Density-matrix bounds for the nitrate ion (NO₃⁻) as the N–O1 bond stretches, (10e, 9o)

The model geometry is planar D3h, with these bond lengths in Å: each N–O 1.24. From there N–O1 is set to r = 1.1, 1.24, 1.5, 1.8, 2.1, 2.5 and 3.1 Å, the pieces moving rigidly. At each point H is the Coulomb Hamiltonian of 10 electrons in the 9 natural orbitals of a ¹A₁ CASSCF/def2-SVP solution, with 11 inner orbitals (6 a₁, 1 b₁, 4 b₂) kept full. This finite model is defined by its integrals in double precision, and its lower bounds say nothing about the continuum.

Orbitals at 1.24 Å (C2v labels; main atomic weights):
1 (a₁): σ(N–O1); N 2s 39%, O1 2p 36%
2 (a₁): σ(N–O); O2/O3 2p 39%, N 2p 36%
3 (b₁): π(N–O2, N–O3); O2/O3 2p 51%, N 2p 48%
4 (b₂): σ(N–O2, N–O3); O2/O3 2p 59%, N 2p 38%
5 (a₂): nonbonding π; O2/O3 2p 99%
6 (b₁): π*(N–O); N 2p 47%, O2/O3 2p 39%
7 (a₁): σ*(N–O2, N–O3); O2/O3 2p 41%, N 2s 37%
8 (b₂): σ*(N–O2, N–O3); N 2p 43%, O2/O3 2p 35%
9 (a₁): σ*(N–O1); O1 2p 37%, N 2p 33%

E(r) is H's lowest singlet eigenvalue, in millihartree (mEh) from −278.681 hartree. The correlation energy will mean its depth below the restricted Hartree–Fock solution of H that is reached from Φ, the closed-shell determinant of these orbitals with most weight in that state. How do the lower bounds hold up along this path, and do MP2 or coupled cluster fall below them?

Energy bounds are rounded outwards (lower ones down, upper ones up), and MP2, CCSD and CCSD(T) energies towards E. The bounds' gaps, and the percentages that follow, come from the printed numbers.

⟨H⟩ is linear in the one- and two-electron density matrices (the moments), so its minimum under conditions that every state obeys is a lower bound, here certified in interval arithmetic. The minimizing moments are called the optimum. With annihilators a, occupations n = a†a and their total N, ⟨B†B⟩ ≥ 0 for any linear combination B of monomials aa (D), a†a† (Q) or a†a (G). For aaa (T1) or a†aa (T2), the three-electron terms cancel in ⟨B†B + BB†⟩ ≥ 0. The moments are spin-invariant, and obey the sum rules ⟨X(N − 10)⟩ = ⟨XS_z⟩ = 0 for X = 1 or a†a.

Full CI gives the trial state Ψ (¹A₁), which is numerically exact, so the gaps below are the lower bounds' own slack.
r | natural occupations | weight of Φ | correlation energy | E ≤
1.1 Å | 1.99 1.98 1.98 1.97 1.97 0.05 0.03 0.02 0.01 | 0.94 | 132 | −113.560
1.24 Å | 1.98 1.97 1.97 1.97 1.96 0.07 0.03 0.02 0.02 | 0.93 | 151 | −152.935
1.5 Å | 1.98 1.97 1.97 1.95 1.94 0.09 0.05 0.03 0.03 | 0.90 | 180 | −129.491
1.8 Å | 1.98 1.97 1.96 1.93 1.91 0.10 0.09 0.03 0.03 | 0.88 | 192 | −83.410
2.1 Å | 1.98 1.97 1.96 1.93 1.90 0.10 0.10 0.03 0.03 | 0.88 | 190 | −42.925
2.5 Å | 1.98 1.97 1.97 1.95 1.94 0.10 0.05 0.03 0.03 | 0.90 | 174 | −4.638
3.1 Å | 1.98 1.97 1.97 1.97 1.94 0.09 0.03 0.03 0.02 | 0.92 | 161 | 20.831

Lower bounds, with each gap as a share of the correlation energy:
r | DQ | DQG | DQG+T1 | DQG+T1+T2
1.1 Å | −666 (419%) | −130.05 (12%) | −119.27 (4.3%) | −114.245 (0.52%)
1.24 Å | −814 (438%) | −173.5 (14%) | −160.28 (4.9%) | −153.840 (0.60%)
1.5 Å | −930 (445%) | −156.4 (15%) | −139.74 (5.7%) | −130.782 (0.72%)
1.8 Å | −973 (463%) | −114.1 (16%) | −95.66 (6.4%) | −84.936 (0.79%)
2.1 Å | −981 (494%) | −75.3 (17%) | −56.05 (6.9%) | −44.508 (0.83%)
2.5 Å | −879 (503%) | −33.9 (17%) | −16.29 (6.7%) | −5.995 (0.78%)
3.1 Å | −745 (476%) | −1.9 (14%) | 11.15 (6.0%) | 19.740 (0.68%)
mean seconds | 0.3 | 0.6 | 1.4 | 8.8

Next is the DQG optimum, uncertified. An eigenvalue is the least value of a condition's mean square over B with coefficients of norm 1 (– if above −10⁻⁵).
r | DQG gap | largest difference from Ψ's occupations | T1 eigenvalue | T2 eigenvalue | gap closed by T1
1.1 Å | 16.49 | 0.011 | −0.0054 | −0.0078 | 65%
1.24 Å | 20.565 | 0.014 | −0.0071 | −0.011 | 64%
1.5 Å | 26.909 | 0.019 | −0.011 | −0.016 | 62%
1.8 Å | 30.69 | 0.020 | −0.013 | −0.021 | 60%
2.1 Å | 32.375 | 0.022 | −0.014 | −0.027 | 59%
2.5 Å | 29.262 | 0.019 | −0.012 | −0.024 | 60%
3.1 Å | 22.731 | 0.016 | −0.0086 | −0.015 | 57%

At 1.24 Å, Ψ has the leading weights |222220000⟩ 0.931, |222202000⟩ 0.013, |222111100⟩ 0.0082 (digits are occupations of that point's natural orbitals, in order). The DQG optimum violates T2, for example on orbitals 3 [π(N–O2, N–O3)], 4 [σ(N–O2, N–O3)], 5 [nonbonding π], 6 [π*(N–O)] and 7, 8 [σ*(N–O2, N–O3)]. Take B₁ = a†₆↓a₈↑a₇↑, B₂ = a†₃↓a₇↑a₄↑ and B₃ = a†₅↓a₈↑a₄↑ (braces are anticommutators).
rounded mean of | Ψ | DQG
{B₁†, B₁} = (1−n₆↓)n₇↑n₈↑ + n₆↓(1−n₇↑)(1−n₈↑) = n₆↓ − n₆↓n₇↑ − n₆↓n₈↑ + n₇↑n₈↑ | 0.0239 | 0.0292
{B₂†, B₂} = (1−n₃↓)n₄↑n₇↑ + n₃↓(1−n₄↑)(1−n₇↑) | 0.0090 | 0.0082
{B₃†, B₃} = n₄↑(1−n₅↓)n₈↑ + (1−n₄↑)n₅↓(1−n₈↑) | 0.0059 | 0.0028
{B₁†, B₂} = −[n₇↑ + (1−n₇↑)]a†₃↓a†₈↑a₆↓a₄↑ = −a†₃↓a†₈↑a₆↓a₄↑ | 0.0062 | 0.0078
{B₁†, B₃} = [n₈↑ + (1−n₈↑)]a†₅↓a†₇↑a₆↓a₄↑ = a†₅↓a†₇↑a₆↓a₄↑ | 0.0070 | 0.0092
{B₂†, B₃} = −[n₄↑ + (1−n₄↑)]a†₅↓a†₇↑a₈↑a₃↓ = −a†₅↓a†₇↑a₈↑a₃↓ | −0.0015 | −0.0028
For B = B₁ − B₂ − 2B₃, the last column gives ⟨B†B + BB†⟩ = 0.0292 + 0.0082 + 4×0.0028 − 2×0.0078 − 4×0.0092 − 4×0.0028 = −0.0150, against 0.0101 in Ψ. Alone, this 3×3 block gives E ≥ −173.2, closing 1.5% of the gap.

That optimum also violates T1, for example on orbitals 4 [σ(N–O2, N–O3)] and 7, 8 [σ*(N–O2, N–O3)]. For B = a₈↑a₇↑a₄↑, {B†, B} = n₄↑n₇↑n₈↑ + (1−n₄↑)(1−n₇↑)(1−n₈↑) = 1 − n₄↑ − n₇↑ − n₈↑ + n₄↑n₇↑ + n₄↑n₈↑ + n₇↑n₈↑ has the mean 0.0003 in Ψ, but −0.0017 in that optimum. Alone, this inequality gives E ≥ −173.3, closing 1.0% of the gap.

At 2.1 Å, where the DQG gap is largest in mEh, Ψ has the leading weights |222220000⟩ 0.876, |222200200⟩ 0.040, |222022000⟩ 0.024. The DQG optimum violates T1, for example on orbitals 3 [σ(N–O2, N–O3)], 5 [σ(N–O1)] and 9 [σ*(N–O2, N–O3)]. For B = a₉↑a₅↑a₃↑, {B†, B} = n₃↑n₅↑n₉↑ + (1−n₃↑)(1−n₅↑)(1−n₉↑) = 1 − n₃↑ − n₅↑ − n₉↑ + n₃↑n₅↑ + n₃↑n₉↑ + n₅↑n₉↑ has the mean 0.003 in Ψ, but −0.004 in that optimum. Alone, this inequality gives E ≥ −75.1, closing 0.6% of the gap.

That optimum also violates T2, for example on orbitals 5 [σ(N–O1)], 6 [π*(N–O2, N–O3)] and 7 [σ*(N–O1)]. For B = a†₆↓a₇↑a₅↓, {B†, B} = n₅↓(1−n₆↓)n₇↑ + (1−n₅↓)n₆↓(1−n₇↑) = n₆↓ − n₅↓n₆↓ + n₅↓n₇↑ − n₆↓n₇↑ has the mean 0.004 in Ψ, but −0.003 in that optimum. Alone, this inequality gains next to nothing.

At 3.1 Å, Ψ has the leading weights |222220000⟩ 0.918, |222202000⟩ 0.021, |222111100⟩ 0.0080. The DQG optimum violates T1, for example on orbitals 1 [σ(N–O2, N–O3)], 2 [π(N–O2, N–O3)], 5 [nonbonding π] and 6 [π*(N–O2, N–O3)]. Take B₁ = a₅↑a₁↓a₁↑, B₂ = a₅↑a₂↓a₂↑ and B₃ = a₆↓a₆↑a₅↑.
rounded mean of | Ψ | DQG
{B₁†, B₁} = n₁↑n₁↓n₅↑ + (1−n₁↑)(1−n₁↓)(1−n₅↑) = 1 − n₁↑ − n₁↓ − n₅↑ + n₁↑n₁↓ + n₁↑n₅↑ + n₁↓n₅↑ | 0.957 | 0.957
{B₂†, B₂} = n₂↑n₂↓n₅↑ + (1−n₂↑)(1−n₂↓)(1−n₅↑) | 0.948 | 0.943
{B₃†, B₃} = n₅↑n₆↑n₆↓ + (1−n₅↑)(1−n₆↑)(1−n₆↓) | 0.009 | 0.007
{B₁†, B₂} = [n₅↑ + (1−n₅↑)]a†₁↑a†₁↓a₂↓a₂↑ = a†₁↑a†₁↓a₂↓a₂↑ | 0.003 | 0.007
{B₁†, B₃} = [n₅↑ + (1−n₅↑)]a†₁↑a†₁↓a₆↓a₆↑ = a†₁↑a†₁↓a₆↓a₆↑ | −0.031 | −0.062
{B₂†, B₃} = [n₅↑ + (1−n₅↑)]a†₂↑a†₂↓a₆↓a₆↑ = a†₂↑a†₂↓a₆↓a₆↑ | −0.076 | −0.091
For B = B₁ + B₂ + 10B₃, the last column gives ⟨B†B + BB†⟩ = 0.957 + 0.943 + 100×0.007 + 2×0.007 − 20×0.062 − 20×0.091 = −0.446, against 0.671 in Ψ. Alone, this 3×3 block, the better of two tried, gives E ≥ −1.7, closing 0.9% of the gap.

MP2, CCSD (iterated from the CISD amplitudes) and CCSD(T) are floating-point values for the same H, on the restricted Hartree–Fock solution that Φ relaxes to.
r | HOMO–LUMO gap (hartree) | MP2 | CCSD | CCSD(T)
1.1 Å | 0.74 | −94.5 | −110.9 | −112.87
1.24 Å | 0.69 | −131.3 | −149.1 | −151.97
1.5 Å | 0.65 | −101.9 | −123.7 | −128.14
1.8 Å | 0.64 | −51.3 | −76.1 | −81.91
2.1 Å | 0.59 | −11.0 | −34.9 | −41.43
2.5 Å | 0.65 | 18.9 | 2.5 | −3.20
3.1 Å | 0.66 | 41.2 | 26.8 | 22.10
All the values shown lie above the upper bounds, and so above E.

One point's lower bound and another's upper bound enclose E(3.1 Å) − E(1.24 Å), which the trial energies put at 173.766.
conditions | at least | at most | width over that
DQG | −1.9 − (−152.935) = 151.035 | 20.831 − (−173.5) = 194.331 | 25%
DQG+T1 | 11.15 − (−152.935) = 164.085 | 20.831 − (−160.28) = 181.111 | 9.8%
DQG+T1+T2 | 19.740 − (−152.935) = 172.675 | 20.831 − (−153.840) = 174.671 | 1.1%
DQG+T1 proves that 1.24 Å is the lowest of these points in this orbital space, whereas DQG cannot rule out 1.5 Å.